Borromean windows of AABC and its parts, in two-Yukawa wells

Particles move in the three-dimensional continuum at zero total momentum, with H = Σkᵢpᵢ² + gΣxᵢⱼ v(rᵢⱼ), p = −i∇ and v(r) = exp(−2r)/r − exp(−r)/r. Here k = ħ²/2m is 1/4 for A, 1/5 for B and 1 for C, and x is 1.1 for AA, 1 for AB, 2.8 for AC and 2.7 for BC. Like particles are bosons. For AAB, AAC, ABC and AABC, numbered as written, bound the critical g above which H has negative spectrum. Which can be bound while none of their parts is?

Bounds are rounded outwards (lower ones down, upper ones up), which can only narrow a proved window. The table's ratios come from the printed bounds, and are also rounded outwards.

Counting nodes at zero energy shows that p² + gv first binds at g₀ ∈ [2.9232, 2.9233]. So a pair binds at g₀(kᵢ + kⱼ)/x, which is in [1.328, 1.329] for AA, [1.315, 1.316] for AB, [1.305, 1.306] for AC and [1.299, 1.300] for BC.
If the kinetic energy T is at least Σaᵢⱼpᵢⱼ², with each pᵢⱼ conjugate to rᵢⱼ, then H ≥ 0 for g ≤ g₀ min(a/x). The naive shares (kᵢ + kⱼ)/(number of bodies − 1) drop each pair's overall motion, and Hall and Post's (kᵢ + kⱼ)(mᵢ + mⱼ)/Σm do not. Better still, take a simplex with squared edges Dᵢⱼ, put (Dⱼₗ − Dᵢₗ)/2Dᵢⱼ of each spectator's pₗ into pᵢⱼ, match T whenever pᵢ = −pⱼ and the rest vanish, and tune D until a is nearly proportional to x. Shares and their equations are exact rationals, used unrounded, and decimals of a/x are rounded down. In the other direction, a trial state has negative energy above g = ⟨T⟩/⟨−Σxv⟩.

AAB. For AA and AB, the naive a/x = (5/22, 9/40) gives 0.657, and Hall and Post's (0.2797, 0.3115) gives 0.817. Edges D₁₂ = 18 and D₁₃ = 17 give p₁₂ = (p₁ − p₂)/2 and p₁₃ = (p₁ − p₃)/2 − (1/34)p₂. Matching needs
a₁₂ + 0.5606 a₁₃ ≈ 0.5
(1/4) a₁₂ + 1.2215 a₁₃ ≈ 0.45
so T = 0.33152 p₁₂² + 0.30056 (p₁₃² + p₂₃²). Now a/x ≥ (0.3013, 0.3005), and nothing binds up to 0.878. A Gaussian with ⟨r²⟩ ≈ (8.55, 8.11) has ⟨T⟩ ≤ 0.2541 and ⟨Σxv⟩ ≤ −0.1896, so its energy is negative from g = 1.341.

AAC. For AA and AC, the naive a/x = (5/22, 0.2232) gives 0.652, and Hall and Post's (0.4040, 0.2480) gives 0.724. Edges D₁₂ = 8 and D₁₃ = 12 give p₁₂ = (p₁ − p₂)/2 and p₁₃ = (p₁ − p₃)/2 + (1/6)p₂. Matching needs
a₁₂ + (2/9) a₁₃ = 1/2
(1/4) a₁₂ + (13/9) a₁₃ = 5/4
so T = (8/25) p₁₂² + (81/100) (p₁₃² + p₂₃²). Now a/x ≥ (0.2909, 0.2892), and nothing binds up to 0.845. A Gaussian with ⟨r²⟩ ≈ (6.26, 8.93) has ⟨T⟩ ≤ 0.5235 and ⟨Σxv⟩ ≤ −0.4046, so its energy is negative from g = 1.294.

ABC. For AB, AC and BC, the naive a/x = (9/40, 0.2232, 2/9) gives 0.649, and Hall and Post's (0.4050, 0.2232, 4/15) gives 0.652. Edges D₁₂ = 41, D₁₃ = 65 and D₂₃ = 63 give p₁₂ = (p₁ − p₂)/2 − (1/41)p₃, p₁₃ = (p₁ − p₃)/2 + (11/65)p₂ and p₂₃ = (p₂ − p₃)/2 + (4/21)p₁. Matching needs
a₁₂ + 0.1094 a₁₃ + 0.0958 a₂₃ ≈ 0.45
0.2750 a₁₂ + a₁₃ + 0.4768 a₂₃ ≈ 1.25
0.2262 a₁₂ + 0.4479 a₁₃ + a₂₃ ≈ 1.2
so T ≈ 0.2880 p₁₂² + 0.8007 p₁₃² + 0.7762 p₂₃². Now a/x ≥ (0.2880, 0.2859, 0.2874), and nothing binds up to 0.835. A Gaussian with ⟨r²⟩ ≈ (6.08, 9.10, 8.84) has ⟨T⟩ ≤ 0.5024 and ⟨Σxv⟩ ≤ −0.3916, so its energy is negative from g = 1.283.

AABC. For AA, AB, AC and BC, the naive a/x = (5/33, 3/20, 0.1488, 4/27) gives 0.433, and Hall and Post's (0.2597, 0.2892, 0.1594, 4/21) gives 0.465. Edges D₁₂ = 99, D₁₃ = 93, D₁₄ = 144 and D₃₄ = 139 give p₁₂ = (p₁ − p₂)/2, p₁₃ = (p₁ − p₃)/2 − (1/31)p₂ − (5/186)p₄, p₁₄ = (p₁ − p₄)/2 + (5/32)p₂ + (23/144)p₃ and p₃₄ = (p₃ − p₄)/2 + (51/278)(p₁ + p₂). Matching needs
a₁₂ + 0.5666 a₁₃ + 0.2363 a₁₄ ≈ 0.5
(1/4) a₁₂ + 1.2188 a₁₃ + 0.1158 a₁₄ + 0.1002 a₃₄ ≈ 0.45
(1/4) a₁₂ + 0.2776 a₁₃ + 1.4307 a₁₄ + 0.4671 a₃₄ ≈ 1.25
0.4477 a₁₃ + 0.8705 a₁₄ + a₃₄ ≈ 1.2
so T ≈ 0.2354 p₁₂² + 0.2161 (p₁₃² + p₂₃²) + 0.6013 (p₁₄² + p₂₄²) + 0.5798 p₃₄². Now a/x ≥ (0.2140, 0.2161, 0.2147, 0.2147), and nothing binds up to 0.625. A Gaussian with ⟨r²⟩ ≈ (6.81, 6.45, 9.44, 9.14) has ⟨T⟩ ≤ 0.6584 and ⟨Σxv⟩ ≤ −0.6850, so its energy is negative from g = 0.962.

Sums of correlated Gaussians (their number and time in brackets) give upper bounds. The last column is the critical g relative to the g at which one of the cluster's pairs first binds, so it is at most 1.
cluster | critical g ≥ | ≤, small basis | ≤, large basis | ratio
AAB | 0.878 | 1.066 (8, 0.2 s) | 1.057 (32, 2.4 s) | [0.667, 0.804]
AAC | 0.845 | 1.028 (8, 0.2 s) | 1.020 (32, 2.7 s) | [0.647, 0.782]
ABC | 0.835 | 1.028 (8, 0.2 s) | 1.011 (32, 1.5 s) | [0.642, 0.779]
AABC | 0.625 | 0.815 (10, 0.6 s) | 0.807 (48, 11 s) | [0.480, 0.622]
AAB is bound with no bound part for 1.057 < g ≤ 1.315. AAC is bound with no bound part for 1.020 < g ≤ 1.305. ABC is bound with no bound part for 1.011 < g ≤ 1.299. AABC is bound with no bound part for 0.807 < g ≤ 0.835.